One electron on the bare nuclei of cyclobutane

The 12 nuclei of C₄H₈ are fixed by this idealized Z-matrix, in bohr and degrees:
C1
C2 C1 2.92
C3 C2 2.92 C1 87.2
C4 C3 2.92 C2 87.2 C1 25
H5 C1 2.06 C2 115.9 C3 −143
H6 C1 2.07 C2 113.8 C3 90
H7 C2 2.06 C1 115.9 C4 −143
H8 C2 2.07 C1 113.8 C4 90
H9 C3 2.07 C2 113.8 C1 −90
H10 C3 2.06 C2 115.9 C1 143
H11 C4 2.06 C1 115.9 C2 143
H12 C4 2.07 C1 113.8 C2 −90
One nonrelativistic electron in ℝ³ has H = −½Δ − Σ Zᵢ/rᵢ in atomic units. We enclose the deepest levels of this ion, C₄H₈³¹⁺.

Bounds are rounded outwards (lower ones down, upper ones up). Percentages come from the printed numbers.

Near a nucleus Z, the other 11 attract by Φ + U₁ + U₂ + …, where the multipole Uₗ has the angular mean square (Mₗrˡ)²/(2l+1), so M₁ is the field. Its 1s level should be near e = −Z²/2 − Φ. Distances are shown rounded, but all sums use them unrounded.
C1: Φ = 2×6/2.92 + 6/4.03 + 1/2.06 + 1/2.07 + 2×1/4.25 + 2×1/4.21 + 1/5.01 + 1/5.84 ≈ 7.884, so e ≈ −25.884. The fields, 0.70 from C2, 0.70 from C4, 0.37 from C3, 0.24 from H5 and 7 more, combine to M₁ = 1.28; M₂ = 0.243 and M₃ = 0.194.
C2: Φ = 2×6/2.92 + 6/4.03 + 2×1/4.25 + 2×1/4.21 + 1/2.06 + 1/2.07 + 1/5.84 + 1/5.01 ≈ 7.885, so e ≈ −25.885. The fields, 0.70 from C1, 0.70 from C3, 0.37 from C4, 0.24 from H7 and 7 more, combine to M₁ = 1.28; M₂ = 0.243 and M₃ = 0.194.
C3: Φ = 6/4.03 + 2×6/2.92 + 1/5.84 + 1/5.01 + 1/4.25 + 2×1/4.21 + 1/2.07 + 1/2.06 + 1/4.26 ≈ 7.884, so e ≈ −25.884. The fields, 0.70 from C2, 0.70 from C4, 0.37 from C1, 0.24 from H10 and 7 more, combine to M₁ = 1.28; M₂ = 0.243 and M₃ = 0.194.
C4: Φ = 2×6/2.92 + 6/4.03 + 1/4.26 + 2×1/4.21 + 1/5.84 + 1/5.01 + 1/4.25 + 1/2.06 + 1/2.07 ≈ 7.883, so e ≈ −25.883. The fields, 0.70 from C3, 0.70 from C1, 0.37 from C2, 0.24 from H11 and 7 more, combine to M₁ = 1.28; M₂ = 0.243 and M₃ = 0.194.

Cutting space into disjoint balls and their exterior, with Neumann conditions, lowers every level. For a nucleus alone in a ball of radius d, the slopes of hydrogen's regular s and p solutions at Zd give floors, in units of Z²: C (d = 0.9) has its first two levels above −0.504×36 and −0.183×36; H (d = 0.6) has no level under −2.557. In C1's ball the others attract by at most Σ Z/(distance − 0.9) ≈ 2×6/2.02 + 6/3.13 + 1/1.16 + 1/1.17 + 2×1/3.35 + 2×1/3.31 + 1/4.11 + 1/4.94, which rounds up to 11.3. The exterior's potential is harmonic, so it is lowest on some ball's surface. For each ball, here are that attraction, the floors under its first two levels, and the floor under the potential on its surface.
ball | others | first | second | surface
C1, C2, C3, C4 | 11.3 | −29.5 | −17.9 | −18.0
H6 (the worst H) | 10.4 | −13.0 | – | −12.1
So at most 4 levels lie under ρ = −18, set by C1's surface, and the ground energy is at least −29.5, against −512 for the united atom.

With that count, Temple's lower bound lies about σ²/(−18 − e) under the energy of a trial function with variance σ². A plain 1s has σ² ≈ M₁²/Z² + 9M₂²/2Z⁴ + 45M₃²/Z⁶. The factor 1 + Σ Uₗ(1/(lZ²) + r/((l+1)Z)), over l ≤ L, cancels those multipoles and gains about 9M₁²/4Z⁴ + 15M₂²/2Z⁶ + 525M₃²/8Z⁸.
C1: σ² ≈ 1.28²/36 + 0.243²/288 + 0.194²/1037 ≈ 0.046, and with every remainder bounded it is at most 0.047, costing 0.047/7.88 = 0.0060. Polarizing gains 0.0028 + 9.5×10⁻⁶ + 1.5×10⁻⁶, and leaves σ² ≤ 0.00048, 0.00013, 7.9×10⁻⁵ for L = 1, 2, 3.
C2: σ² ≈ 1.28²/36 + 0.243²/288 + 0.194²/1037 ≈ 0.046, and with every remainder bounded it is at most 0.047, costing 0.047/7.89 = 0.0060. Polarizing gains 0.0028 + 9.5×10⁻⁶ + 1.5×10⁻⁶, and leaves σ² ≤ 0.00048, 0.00013, 7.9×10⁻⁵ for L = 1, 2, 3.
C3: σ² ≈ 1.28²/36 + 0.243²/288 + 0.194²/1037 ≈ 0.046, and with every remainder bounded it is at most 0.047, costing 0.047/7.88 = 0.0060. Polarizing gains 0.0028 + 9.5×10⁻⁶ + 1.5×10⁻⁶, and leaves σ² ≤ 0.00048, 0.00013, 7.9×10⁻⁵ for L = 1, 2, 3.
C4: σ² ≈ 1.28²/36 + 0.243²/288 + 0.194²/1037 ≈ 0.046, and with every remainder bounded it is at most 0.047, costing 0.047/7.88 = 0.0060. Polarizing gains 0.0028 + 9.5×10⁻⁶ + 1.5×10⁻⁶, and leaves σ² ≤ 0.00048, 0.00013, 7.9×10⁻⁵ for L = 1, 2, 3.

Lehmann's method treats the 4 functions together: if (H−λ)(H−ρ) is negative on the span of m of them, m levels lie between λ and ρ. Terms between sites are bounded by Cauchy–Schwarz. This and Ritz's upper bounds take 0.5 s of interval arithmetic. The table has each level's enclosure without polarization, its widths before rounding as L grows, and the best enclosure.
level | near | L=0 | widths at L=1, 2, 3 | best | width/Φ
1 | C2 | [−25.8913, −25.8852] | 0.0002, 0.0002, 0.0002 | [−25.8883, −25.8880] | 0.004%
2 | C1/C3 | [−25.8900, −25.8838] | 0.0003, 0.0002, 0.0003 | [−25.8870, −25.8867] | 0.004%
3 | C1/C3 | [−25.8898, −25.8837] | 0.0003, 0.0002, 0.0003 | [−25.8868, −25.8865] | 0.004%
4 | C4 | [−25.8884, −25.8824] | 0.0002, 0.0002, 0.0002 | [−25.8855, −25.8852] | 0.004%

C1 and C3, 4.03 apart, have an element of H − e of at most 2×10⁻⁵ between their functions. Levels 2 and 3 aren't resolved, and differ by at most 0.00050. Only the rounding of the Z-matrix makes Φ differ within {C1, C2, C3, C4}, which symmetry would make equivalent. To more digits C2's e is in [−25.8852058, −25.8852057], so level 1 lies between 0.00279 and 0.00310 below it. The balls' −29.5 was 14% too low.